How low can the lattice energy of rigid-ion ZnI₂ be, over all crystal structures?

Ions are modelled as classical hard spheres with central point charges: Zn²⁺ of radius 0.6 Å and I⁻ of radius 2.2 Å. Two ions that don't overlap have the energy Z_i Z_j/r, with r in Å, so the unit is e²/(4πε₀ Å), about 14.4 eV. The radii only define a model, which needn't reproduce a real compound. Bound E₀, the infimum of the Ewald energy per formula unit over all periodic arrangements with the composition ZnI₂, at any density and with any cell.

Bounds are rounded outwards (lower ones down, upper ones up). Gaps and the bounds on M come from the printed energy bounds.

Onsager spreads each charge over its ion's surface. By Newton's theorem no pair energy changes, and the total with the self-energies Z²/(2R) is a nonnegative field energy. So E₀ ≥ −(4/0.6 + 2/2.2)/2 ≈ −(6.6667 + 0.9091)/2 ≥ −3.79. Shells of like sign may overlap, since that only lowers their repulsion. So the cations' shells can grow by δ if the anions' shrink by δ. The best δ solves 4/(0.6 + δ)² = 2/(2.2 − δ)², and δ = 1.04 gives E₀ ≥ −(4/1.64 + 2/1.16)/2 ≈ −(2.439 + 1.7241)/2 ≥ −2.082.

The contact distances are Zn–Zn 1.2, Zn–I 2.8, I–I 4.4, and the radius ratio is 0.27. Each structure type (or its antitype) below has its free parameters tuned within a range and is shrunk until ions touch. Only the lowest six of seven types, and their nearest shells, are listed.
type | I around Zn | touching, to 0.5% | volume (Å³) | E, at most
ideal cristobalite | 4 at 2.80, 12 at 7.05 | Zn–I | 270 | −1.5904
cuprite | 4 at 2.80, 12 at 5.36 | Zn–I | 135 | −1.5865
rutile (c/a = 0.73) | 2 at 2.80, 4 at 3.39 | Zn–I, I–I | 129 | −1.5360
anatase (c/a = 3) | 4 at 3.05, 2 at 3.87 | I–I | 160 | −1.4861
CdI₂ (c/a = 1.56) | 6 at 3.16, 6 at 5.52 | I–I | 126 | −1.4047
fluorite | 8 at 3.81, 24 at 7.30 | I–I | 170 | −1.3223
The first is Fd-3m (origin choice 1) with a = 12.93, Zn at (0, 0, 0), I at (1/8, 1/8, 1/8).
The ideal cristobalite type lies 0.4916 above the better smearing bound. No shells overlap in it, so all of that is field energy.

More generally, replace each pair energy by a smooth h_ij(r) that is no larger beyond contact. If the matrix of Fourier transforms ĥ_ij(k) is positive semidefinite, the sum of h over all pairs and self-pairs is a sum of squares over k, so E₀ ≥ −[h_ZnZn(0) + 2h_II(0)]/2. A semidefinite program takes h_ij as a Gaussian-smoothed pair energy plus a polynomial in r² times a Gaussian, and interval arithmetic verifies it. Its dual is the relaxed optimum, a set of neighbour shells (uncertified, and counted only above 0.02 neighbours) that no crystal need have. Gaps are relative to the best lattice energy found.
method | I touching Zn | h_ZnZn(0), h_II(0) | lower bound | gap | seconds (per Gaussian width)
ionic radii | – | 6.667, 0.455 | −3.79 | 138% | –
shifted radii | – | 2.439, 0.862 | −2.082 | 31% | –
degree 3 | 5.45 | 1.695, 0.870 | −1.718 | 8.0% | 0.2
degree 7 | 5.03 | 1.72403, 0.81299 | −1.6751 | 5.3% | 0.3
degree 15 | 4.99 | 1.72202, 0.81103 | −1.6721 | 5.1% | 0.4
degree 23 | 4.99 | 1.722, 0.811 | −1.6720 | 5.1% | 0.8
So −1.6720 ≤ E₀ ≤ −1.5904.

nearest shells | relaxed optimum | ideal cristobalite type
Zn around Zn | 8.65 at 5.33, 5.81 at 6.58 | 4 at 5.60, 12 at 9.14
I around Zn | 4.99 at 2.80, 21.3 at 5.88 | 4 at 2.80, 12 at 7.05
I around I | 12.4 at 4.40, 13.3 at 6.76 | 6 at 4.57, 12 at 7.92
Without the hard cores between like charges, the bound falls to −1.863, and the optimum has I–I pairs at 3.09.

Write E = −2M/2.8, so that M is the Madelung constant at the contact distance. The ideal cristobalite type has M ≥ 2.2265, and no arrangement of these ions has M > 2.3408.